Casimir bounds for V₁₅ as a triangle between two hexagons

All 15 sites are V⁴⁺ (s = 1/2). H = Σ J Sᵢ·Sⱼ over 24 bonds (model values, cm⁻¹):
J = 400 on 1–2, 3–4, 5–6, 7–8, 9–10, 11–12
J = 100 on 1–3, 1–5, 1–6, 2–3, 3–5, 4–5, 7–9, 7–11, 7–12, 8–9, 9–11, 10–11
J = 50 on 2–13, 4–14, 6–15, 8–13, 10–14, 12–15
Bound E₀, the lowest of its 32,768 energies, by splitting H into solvable pieces.

Bounds are rounded outwards (lower ones down, upper ones up). Gaps, the slack and its shares come from the printed numbers.

If H is a sum of pieces, E₀ is at least the sum of their lowest eigenvalues. S(A) sums the spins on the sites A, so S(A)² = Σ s(s+1) + 2Σ Sᵢ·Sⱼ. Two such spins of sizes a and b, coupled to c (written a ⊗ b → c), have S(A)·S(B) = [c(c+1) − a(a+1) − b(b+1)]/2. Images are under the 6 symmetries generated by (1 3 5)(2 4 6)(7 9 11)(8 10 12)(13 14 15) and (1 7)(2 8)(3 9)(4 10)(5 11)(6 12).

Minimizing each bond, E₀ ≥ −6×400×(1/2)×(1/2 + 1) − 12×100×(1/2)×(1/2 + 1) − 6×50×(1/2)×(1/2 + 1) = −2925. That would need S₁·S(2,3,5,6) = −4×0.75 = −3, below its minimum −1.5.

A star is a site with some of its neighbours. A linear program shares the couplings among stars:
  50 S₁·S(2,3,5,6) ≥ −50×(1/2)×(2 + 1) = −75 [6 images]
  50 S₂·S(1,3,13) ≥ −50×(1/2)×(3/2 + 1) = −62.5 [6 images]
  300 S₁·S₂ ≥ −300×(1/2)×(1/2 + 1) = −225; likewise S₃·S₄, S₅·S₆, S₇·S₈, S₉·S₁₀ and S₁₁·S₁₂
Pairs in several pieces get their full J: 300 + 2×50 = 400 on 1–2; 2×50 = 100 on 1–3, 1–6 (and pairs equivalent by symmetry). So E₀ ≥ −6×75 − 6×62.5 − 6×225 = −2175. No weights do better: ⟨Sᵢ·Sⱼ⟩ = −0.75 on 1–2, 3–4, 5–6, 7–8, 9–10, 11–12; −0.25 on 1–3, 1–5, 1–6, 2–3, 2–13, 3–5, 4–5, 4–14, 6–15, 7–9, 7–11, 7–12, 8–9, 8–13, 9–11, 10–11, 10–14, 12–15 obeys all such inequalities at this energy. But it makes S(1,2,3)² = 2.25 + 2×(−0.75 − 2×0.25) = −0.25, below its minimum 0.75.

Adding triangles:
  50 S(1,2,3)² ≥ 50×(1/2)×(3/2) = 37.5; likewise S(1,5,6)², S(3,4,5)², S(7,8,9)², S(7,11,12)² and S(9,10,11)²
  50 S₂·S(1,13) ≥ −50×(1/2)×(1 + 1) = −50; likewise S₄·S(3,14), S₆·S(5,15), S₈·S(7,13), S₁₀·S(9,14) and S₁₂·S(11,15)
  250 S₁·S₂ ≥ −250×(1/2)×(1/2 + 1) = −187.5; likewise S₃·S₄, S₅·S₆, S₇·S₈, S₉·S₁₀ and S₁₁·S₁₂
Pairs in several pieces get their full J: 250 + 100 + 50 = 400 on 1–2 (and pairs equivalent by symmetry). Subtract the squares' s(s+1) terms, 900×0.75 = 675. So E₀ ≥ 6×37.5 − 6×50 − 6×187.5 − 675 = −1875. Bicliques such as S(1,3)·S(2,5) gain nothing.

Any state's mean energy bounds E₀ from above. A collinear state with 2, 4, 6, 8, 10, 12 down frustrates 1–3, 1–5, 3–5, 7–9, 7–11, 9–11 and gives −6×100 − 6×25 − 6×12.5 + 6×25 = −675. In a coupled state Sᵢ acts as gᵢS(A) (projection theorem), with g = 1 at first. Joining A to B adds the energy K times the product S(A)·S(B), where K = Σ J gᵢgⱼ over the bonds between them:
  S₉ with S₁₀, 1/2 ⊗ 1/2 → 0: product (0 − 0.75 − 0.75)/2 = −0.75, K = 400, energy −300.
  S₇ with S₈, 1/2 ⊗ 1/2 → 0: product (0 − 0.75 − 0.75)/2 = −0.75, K = 400, energy −300.
  S₃ with S₄, 1/2 ⊗ 1/2 → 0: product (0 − 0.75 − 0.75)/2 = −0.75, K = 400, energy −300.
  S₁₃ with S₁₅, 1/2 ⊗ 1/2 → 0: product (0 − 0.75 − 0.75)/2 = −0.75, K = 0, energy 0.
  S₁ with S₂, 1/2 ⊗ 1/2 → 0: product (0 − 0.75 − 0.75)/2 = −0.75, K = 400, energy −300.
  S₁₁ with S₁₂, 1/2 ⊗ 1/2 → 0: product (0 − 0.75 − 0.75)/2 = −0.75, K = 400, energy −300.
  S₅ with S₆, 1/2 ⊗ 1/2 → 0: product (0 − 0.75 − 0.75)/2 = −0.75, K = 400, energy −300.
So E₀ ≤ −6×300 = −1800, with S = 1/2 carried by S₁₄.

method | certified E₀ | relative gap to −1807.647
24 bonds | ≥ −2925.0 | 62%
+ 93 stars | ≥ −2175.0 | 20%
+ 8 triangles | ≥ −1875.0 | 3.7%
+ 6 bicliques | ≥ −1875.0 | 3.7%
+ mixtures of S(A)², S(B)², S(A)·S(B) on pairs, ≤ 6 connected sites, stars or bicliques (0.3 s) | ≥ −1875.0 | 3.7%
SDP, ⟨O†O⟩ ≥ 0 for O linear in the spins (19 moments, <0.1 s) | ≥ −2081.3 | 15%
SDP, O quadratic (712 moments, 8 s) | ≥ −1807.661 | <0.001%
collinear | ≤ −675.0 | 63%
coupled | ≤ −1800.0 | 0.42%
matrix-product state (44 multiplets kept, S = 1/2, 2 s) | ≤ −1807.647 | 0

Uncertified ⟨Sᵢ·Sⱼ⟩, averaged over images, in the matrix-product state (coupled state in brackets): −0.746 (−0.750) on 1–2, −0.002 (0.000) on 1–3, 0.001 (0.000) on 1–6, −0.053 (0.000) on 2–13. The last split's slack, −1807.647 + 1875 = 67.353, divides among its pieces by how far their means in that state (from unrounded correlations) exceed their minima:
piece | mean | minimum | share with images
50 S₂·S(1,13) | −39.95 | −50 | 90%
250 S₁·S₂ | −186.62 | −187.5 | 8%
50 S(1,2,3)² | 37.79 | 37.5 | 3%
Rounding makes the shares total 101%.